Checking a proposed bound for the transverse-field Ising model on a triangle

Each site has a spin ½ with Pauli matrices X, Y, Z, and a string is a product of these. A bound on the lowest eigenvalue E₀ is claimed by adding the numbered lines. Is the proof sound, and is the claim true?
  (a) H = 2Z₁Z₂ + 2Z₁Z₃ + 2Z₂Z₃ − 5X₁ − 5X₂ − 5X₃
    (1) 2Z₁Z₂ + 2Z₁Z₃ + 2Z₂Z₃ ≥ −2, as the strings commute, and their product keeps the three terms from all being negative
    (2) −5X₁ ≥ −5
    (3) −X₂ ≥ −1
    (4) −5X₃ ≥ −5
    Claim: E₀ ≥ −13
  (b) H = −2Z₁Z₂ − 2Z₁Z₃ − 2Z₂Z₃ − X₁ − X₂ − X₃
    (1) −X₁ − 2Z₁Z₂ − 2Z₁Z₃ ≥ −3, as these anticommute
    (2) −X₂ − 2Z₂Z₃ ≥ −√5, as these anticommute
    (3) −X₃ ≥ −1
    Claim: E₀ ≥ −4 − √5
  (c) H = −Z₁Z₂ − Z₁Z₃ − Z₂Z₃ − 2X₁ − 4X₂ − 2X₃
    (1) −2X₁ − 4X₂ − Z₁Z₂ ≥ −√21, as these anticommute
    (2) −Z₂Z₃ ≥ −1
    (3) −2X₃ − Z₁Z₃ ≥ −√5, as these anticommute
    Claim: E₀ ≥ −1 − √5 − √21
  (d) H = −Z₁Z₂ − Z₁Z₃ − Z₂Z₃ − 5X₁ − 5X₂ − 5X₃
    (1) −5X₁ − Z₁Z₂ ≥ −5, as when one string is ±1 the rest have mean 0
    (2) −5X₂ − Z₂Z₃ ≥ −5, as when one string is ±1 the rest have mean 0
    (3) −5X₃ − Z₁Z₃ ≥ −5, as when one string is ±1 the rest have mean 0
    Claim: E₀ ≥ −15

Proved bounds are rounded outwards (lower ones down, upper ones up). Percentages come from the rounded numbers as printed.

(a) Line by line:
(1) (Z₁Z₂)(Z₁Z₃) = Z₂Z₃, so when the first two terms are negative the third is positive. The cheapest term to give up leaves −2.
(2) (−5X₁)² = 25, so the minimum is −5.
(3) (−X₂)² = 1, so the minimum is −1.
(4) (−5X₃)² = 25, so the minimum is −5.
The left sides add up to H − (−4X₂), not to H. With the missing term bounded by its size, the argument proves only E₀ ≥ −2 − 5 − 1 − 5 − 4 = −17, against the claimed −13.

For an upper bound, take the state (unnormalized, with Z = 1 on ↑):
  2|↑↑↑⟩ + 3|↑↑↓⟩ + 3|↑↓↑⟩ + 3|↑↓↓⟩ + 3|↓↑↑⟩ + 3|↓↑↓⟩ + 3|↓↓↑⟩ + 2|↓↓↓⟩ on sites 1, 2 and 3, with ⟨X₁⟩ = ⟨X₂⟩ = ⟨X₃⟩ = 30/31, ⟨Z₁Z₂⟩ = ⟨Z₁Z₃⟩ = ⟨Z₂Z₃⟩ = −5/31
This gives ⟨H⟩ = 2·(−5/31) + 2·(−5/31) + 2·(−5/31) − 5·(30/31) − 5·(30/31) − 5·(30/31) = −480/31 ≤ −15.4838. That is below the claimed bound, so the claim is false.

Hence −17 ≤ E₀ ≤ −15.4838, a gap of 9.8% of the trial energy's depth below the spectrum's mean (at 0). Numerically (uncertified) E₀ ≈ −15.4900, so the lower bound has over 99% of the slack.

(b) Line by line:
(1) Z₁Z₂ and Z₁Z₃ commute, and leave the cross term 2(−2Z₁Z₂)(−2Z₁Z₃) = 8Z₂Z₃. The square is 9 + 8Z₂Z₃, so the minimum is −√17, not −3.
(2) (−X₂ − 2Z₂Z₃)² = 5, so the minimum is −√5.
(3) (−X₃)² = 1, so the minimum is −1.
The left sides add up to H. With line (1) corrected, the argument proves only E₀ ≥ −√17 − √5 − 1 = −1 − √5 − √17 ≥ −7.3592, against the claimed −4 − √5 ≈ −6.2361.

For an upper bound, take the state:
  7|↑↑↑⟩ + |↑↑↓⟩ + |↑↓↑⟩ + |↑↓↓⟩ + |↓↑↑⟩ + |↓↑↓⟩ + |↓↓↑⟩ + 6|↓↓↓⟩ on sites 1, 2 and 3, with ⟨X₁⟩ = ⟨X₂⟩ = ⟨X₃⟩ = 30/91, ⟨Z₁Z₂⟩ = ⟨Z₁Z₃⟩ = ⟨Z₂Z₃⟩ = 83/91
This gives ⟨H⟩ = −2·(83/91) − 2·(83/91) − 2·(83/91) − 30/91 − 30/91 − 30/91 = −84/13 ≤ −6.4615. That is below the claimed bound, so the claim is false.

Hence −7.3592 ≤ E₀ ≤ −6.4615, a gap of 14% of the trial energy's depth below the spectrum's mean (at 0). Numerically E₀ ≈ −6.4641, so the lower bound has over 99% of the slack.

(c) Line by line:
(1) X₁ and X₂ commute, and leave the cross term 2(−2X₁)(−4X₂) = 16X₁X₂. The square is 21 + 16X₁X₂, so the minimum is −√37, not −√21.
(2) (−Z₂Z₃)² = 1, so the minimum is −1.
(3) (−2X₃ − Z₁Z₃)² = 5, so the minimum is −√5.
The left sides add up to H. With line (1) corrected, the argument proves only E₀ ≥ −√37 − 1 − √5 = −1 − √5 − √37 ≥ −9.3189, against the claimed −1 − √5 − √21 ≈ −7.8186.

For an upper bound, take the state:
  3|↑↑↑⟩ + 2|↑↑↓⟩ + 2|↑↓↑⟩ + 2|↑↓↓⟩ + 2|↓↑↑⟩ + 2|↓↑↓⟩ + 2|↓↓↑⟩ + 3|↓↓↓⟩ on sites 1, 2 and 3, with ⟨X₁⟩ = ⟨X₂⟩ = ⟨X₃⟩ = 20/21, ⟨Z₁Z₂⟩ = ⟨Z₁Z₃⟩ = ⟨Z₂Z₃⟩ = 5/21
This gives ⟨H⟩ = −5/21 − 5/21 − 5/21 − 2·(20/21) − 4·(20/21) − 2·(20/21) = −25/3 ≤ −8.3333. That is below the claimed bound, so the claim is false.

Hence −9.3189 ≤ E₀ ≤ −8.3333, a gap of 12% of the trial energy's depth below the spectrum's mean (at 0). Numerically E₀ ≈ −8.3456, so the lower bound has 99% of the slack.

(d) Line by line:
(1) (−5X₁ − Z₁Z₂)² = 26, so the minimum is −√26, not −5. It is reached where no one string is ±1.
(2) (−5X₂ − Z₂Z₃)² = 26, so the minimum is −√26, not −5. It is reached where no one string is ±1.
(3) (−5X₃ − Z₁Z₃)² = 26, so the minimum is −√26, not −5. It is reached where no one string is ±1.
The left sides add up to H. With lines (1), (2) and (3) corrected, the argument proves only E₀ ≥ −√26 − √26 − √26 = −3√26 ≥ −15.2971, against the claimed −15.

For an upper bound, take the state:
  5|↑↑↑⟩ + 4|↑↑↓⟩ + 4|↑↓↑⟩ + 4|↑↓↓⟩ + 4|↓↑↑⟩ + 4|↓↑↓⟩ + 4|↓↓↑⟩ + 5|↓↓↓⟩ on sites 1, 2 and 3, with ⟨X₁⟩ = ⟨X₂⟩ = ⟨X₃⟩ = 72/73, ⟨Z₁Z₂⟩ = ⟨Z₁Z₃⟩ = ⟨Z₂Z₃⟩ = 9/73
This gives ⟨H⟩ = −9/73 − 9/73 − 9/73 − 5·(72/73) − 5·(72/73) − 5·(72/73) = −1107/73 ≤ −15.1643. That is below the claimed bound, so the claim is false.

Hence −15.2971 ≤ E₀ ≤ −15.1643, a gap of 0.88% of the trial energy's depth below the spectrum's mean (at 0). Numerically E₀ ≈ −15.1652, so the lower bound has over 99% of the slack.